Shooting with a truncated series for a quadratic-plus-quartic potential in three dimensions

(a) A particle in three dimensions has H = −∇² + V with V = r⁴/20 + 4r² (ħ²/2m = 1). E₀ is its lowest energy. Enclose E₀ with a few terms of a Taylor series.
(b) As in (a), with V = r⁴/2 + 4r².
(c) As in (a), with V = r⁴ + 4r².

(a) The ground state has no node, so work among radial states. Here ∇²ψ = ψ″ + 2ψ′/r, with weight r².

Solve (H − E)Pφ = 0 by a series P = Σcₙrⁿ with c₀ = 1, and cut it off, leaving (H − E)Pφ = Rφ. If P > 0 and R ≥ 0, Barta's inequality gives E₀ ≥ E. If R ≤ 0 up to a first zero of P, then Pφ cut off there is a trial state, and E₀ ≤ E.

With E = 6 and φ = e^(−r²), n(n + 1)cₙ = (4n − 8)cₙ₋₂ + (1/20)cₙ₋₆. So c₂ = 0/6 = 0 and c₄ = 0/20 = 0. Stopping there,
  P = 1 > 0
  R = r⁴/20 ≥ 0
so E₀ ≥ 6.

With E = 61/10 and φ = e^(−r²), n(n + 1)cₙ = (4n − 81/10)cₙ₋₂ + (1/20)cₙ₋₆. So c₂ = (−1/10)/6 = −1/60 and c₄ = (−79/600)/20 = −79/12000. Stopping there,
  P(4) = 1 − 4/15 − 632/375 < 0
  −R = 79r⁸/240000 + r⁶/1200 + 2187r⁴/40000 ≥ 0 up to r = 4
so E₀ ≤ 61/10 = 6.1.

So 6.000 ≤ E₀ ≤ 6.100, a gap of 1.7% of the zero-point energy. Numerically (uncertified) E₀ ≈ 6.0461. On the same scale the lower bound misses it by 0.76%, and the upper by 0.89%.

(b) With E = 25/4 and φ = e^(−3r²/4), n(n + 1)cₙ = (3n − 31/4)cₙ₋₂ + (7/4)cₙ₋₄ + (1/2)cₙ₋₆. So c₂ = (−7/4)/6 = −7/24 and c₄ = (−119/96 + 7/4)/20 = 49/1920. Stopping there,
  P = 49r⁴/1920 − 7r²/24 + 1 = (49/1920)(r² − 40/7)² + 1/6 > 0
  R = 49r⁸/3840 − 259r⁶/2560 + 643r⁴/2560 = (49/3840)r⁴(r² − 111/28)² + 1037r⁴/20480 ≥ 0
so E₀ ≥ 25/4 = 6.25.

With E = 13/2 and φ = e^(−r²), n(n + 1)cₙ = (4n − 17/2)cₙ₋₂ + (1/2)cₙ₋₆. So c₂ = (−1/2)/6 = −1/12, c₄ = (−5/8)/20 = −1/32 and c₆ = (−31/64 + 1/2)/42 = 1/2688. Stopping there,
  P(3) = 1 − 3/4 − 81/32 + 243/896 < 0
  −R = −r¹⁰/5376 + r⁸/64 + 59r⁶/1792 = r⁸(1/64 − r²/5376) + 59r⁶/1792 ≥ 0 up to r = 3
so E₀ ≤ 13/2 = 6.5.

So 6.250 ≤ E₀ ≤ 6.500, a gap of 3.9% of the zero-point energy. Numerically (uncertified) E₀ ≈ 6.4084. On the same scale the lower bound misses it by 2.5%, and the upper by 1.4%.

(c) With E = 33/5 and φ = e^(−3r²/2), n(n + 1)cₙ = (6n − 48/5)cₙ₋₂ − 5cₙ₋₄ + cₙ₋₆. So c₂ = (12/5)/6 = 2/5 and c₄ = (144/25 − 5)/20 = 19/500. Stopping there,
  P = 19r⁴/500 + 2r²/5 + 1 > 0
  R = 19r⁸/500 + 21r⁶/100 + 2r⁴/625 ≥ 0
so E₀ ≥ 33/5 = 6.6.

With E = 69/10 and φ = e^(−5r²/4), n(n + 1)cₙ = (5n − 47/5)cₙ₋₂ − (9/4)cₙ₋₄ + cₙ₋₆. So c₂ = (3/5)/6 = 1/10 and c₄ = (53/50 − 9/4)/20 = −119/2000. Stopping there,
  P(3) = 1 + 9/10 − 9639/2000 < 0
  −R = 119r⁸/2000 − 1871r⁶/8000 + 4507r⁴/10000 = (119/2000)r⁴(r² − 2)² + 33r⁶/8000 + 2127r⁴/10000 ≥ 0 up to r = 3
so E₀ ≤ 69/10 = 6.9.

With E = 27/4 and φ = e^(−3r²/2), n(n + 1)cₙ = (6n − 39/4)cₙ₋₂ − 5cₙ₋₄ + cₙ₋₆. So c₂ = (9/4)/6 = 3/8, c₄ = (171/32 − 5)/20 = 11/640, c₆ = (231/512 − 15/8 + 1)/42 = −31/3072 and c₈ = (−1581/4096 − 11/128 + 3/8)/72 = −397/294912. Stopping there,
  P(3) = 1 + 27/8 + 891/640 − 7533/1024 − 289413/32768 < 0
  −R = 397r¹²/294912 + 991r¹⁰/294912 + r⁸/655360 ≥ 0 up to r = 3
so E₀ ≤ 27/4 = 6.75.

So 6.600 ≤ E₀ ≤ 6.750, a gap of 2.2% of the zero-point energy. Numerically (uncertified) E₀ ≈ 6.7396. On the same scale the lower bound misses it by 2.1%, and the upper bounds 6.900 and 6.750 by 2.4% and 0.15%.